Barta's bound for the XXZ model on a polyhedron of 8 triangles and 12 quadrilaterals

For 18 spins 1/2, H = Σ (−SᵢˣSⱼˣ − SᵢʸSⱼʸ + 0.5 SᵢᶻSⱼᶻ) over 36 bonds: the path 1–2–…–18, 1–8, 1–17, 2–5, 2–7, 3–14, 3–17, 4–13, 5–11, 5–13, 6–11, 7–10, 8–16, 8–17, 9–16, 10–15, 11–13, 12–15, 14–18, 16–18. Bound the lowest energy E with total Sᶻ = 0, and the step from E to the lowest energy with Sᶻ = 1.

Bounds are rounded outwards (lower ones down, upper ones up) unless marked “about”, and the stars' minima are rounded down. Errors and the step's range come from the printed bounds.

Every exchange element is −1/2, though the graph has odd loops, so E ≥ min Hψ/ψ for any ψ > 0 on the 48,620 configurations with 9 spins down. If a counts antiparallel bonds, ψ = 1 has Hψ/ψ = 4.5 − 0.75a. As a is at most 30 and averages 36×2×9×9/(18×17) = 324/17, −18 ≤ E ≤ −9.794.

Take ψ = tᵃ with t = 1.16. Exchanging an antiparallel bond's spins adds −½t^(the change in a) to the diagonal energy. The worst configuration at 12 of the 22 values of a:
a | configurations | down spins of the worst | Hψ/ψ
30 | 2 | {2,4,6,8,10,12,14,16,17} | −3 − ½(12t⁻² + 6t⁻³ + 6t⁻⁵ + 6t⁻⁶) ≥ −12.041
27 | 84 | {2,3,5,6,8,10,12,14,16} | −2.25 − ½(3t + 2 + 2t⁻¹ + 8t⁻² + t⁻³ + 4t⁻⁴ + 5t⁻⁵ + 2t⁻⁶) ≥ −11.851
25 | 528 | {1,3,4,6,7,10,12,14,16} | −1.75 − ½(2t² + 2t + 4 + 4t⁻¹ + 4t⁻² + t⁻³ + 6t⁻⁴ + t⁻⁵ + t⁻⁷) ≥ −11.859
24 | 1396 | {2,5,8,10,11,13,14,16,17} | −1.5 − ½(6t² + 3t⁻¹ + 12t⁻² + 3t⁻³) ≥ −12.250
23 | 2448 | {1,3,7,8,10,11,13,14,16} | −1.25 − ½(2t² + 2t + 9 + 3t⁻¹ + 3t⁻² + 2t⁻³ + 2t⁻⁴) ≥ −11.857
21 | 5652 | {2,5,7,8,11,13,14,15,16} | −0.75 − ½(6t² + 2t + 8 + 3t⁻¹ + 2t⁻²) ≥ −11.984
19 | 7428 | {1,4,6,7,8,9,12,13,14} | −0.25 − ½(2t⁴ + 6t² + 5t + 6) ≥ −11.998
17 | 5064 | {1,2,3,7,8,9,12,13,14} | 0.25 − ½(t⁵ + t⁴ + 2t³ + 8t² + 4t + 1) ≥ −11.469
15 | 2144 | {1,2,3,4,7,9,10,14,15} | 0.75 − ½(t⁷ + 2t⁵ + 5t³ + 4t² + t + 2) ≥ −10.937
13 | 672 | {2…7,10,14,15} | 1.25 − ½(2t⁷ + 2t⁵ + 3t³ + 4t² + 2t) ≥ −9.870
11 | 156 | {2…7,9,10,11} | 1.75 − ½(t⁶ + 3t⁵ + 4t⁴ + 3t²) ≥ −8.259
9 | 24 | {2…7,10,11,13} | 2.25 − ½(t⁷ + 2t⁵ + 2t⁴ + 2t³ + 2t²) ≥ −5.981
The other values of a give at least −12.203, so E ≥ −12.250.

For comparison, a star of d bonds with Sᶻ = m has its lowest level at −Δ/4 − ½√((d+1)²/4 + (Δ² − 1)m²) if |m| ≤ (d − 1)/2, where Δ = 0.5 is the zz coupling. Its polarized states, at Δd/4, lie higher. H is half the sum of the stars of 3, 4 and 5 bonds around every site, with the minima −0.125 − 4/4, −0.125 − ½√(2.5² − 0.75×0.5²) and −0.125 − 6/4, so E ≥ ½(−6×1.125 − 6×1.357 − 6×1.625) = −12.321.

The eigenvector certifies −11.01491 ≤ E ≤ −11.01490. Barta's and Rayleigh's bounds, each optimized, with parameters counted after symmetry and errors relative to that upper end:
  tᵃ (1 parameter, 0.1 s): −12.237 (11%) and −10.892 (1.1%)
  a factor per bond (5 parameters, 0.1 s): −11.950 (8.5%) and −10.913 (0.93%)
  + pairs at distance 2 (12 parameters, 0.3 s): −11.497 (4.4%) and −10.997 (0.16%)
  + all pairs (18 parameters, 0.4 s): −11.409 (3.6%) and −11.004 (0.099%)
Rayleigh's best t is about 1.213, and at its unrounded value Barta's bound is about −13.2.

With 8 spins down, such functions give [−11.207, −10.8085]. So by them alone the step lies between −11.207 + 11.004 = −0.203 and −10.8085 + 11.409 = 0.6005, which doesn't even show its sign. That sector's eigenvector certifies [−10.81857, −10.81856], and the two eigenvectors narrow the difference to [0.19633, 0.19635].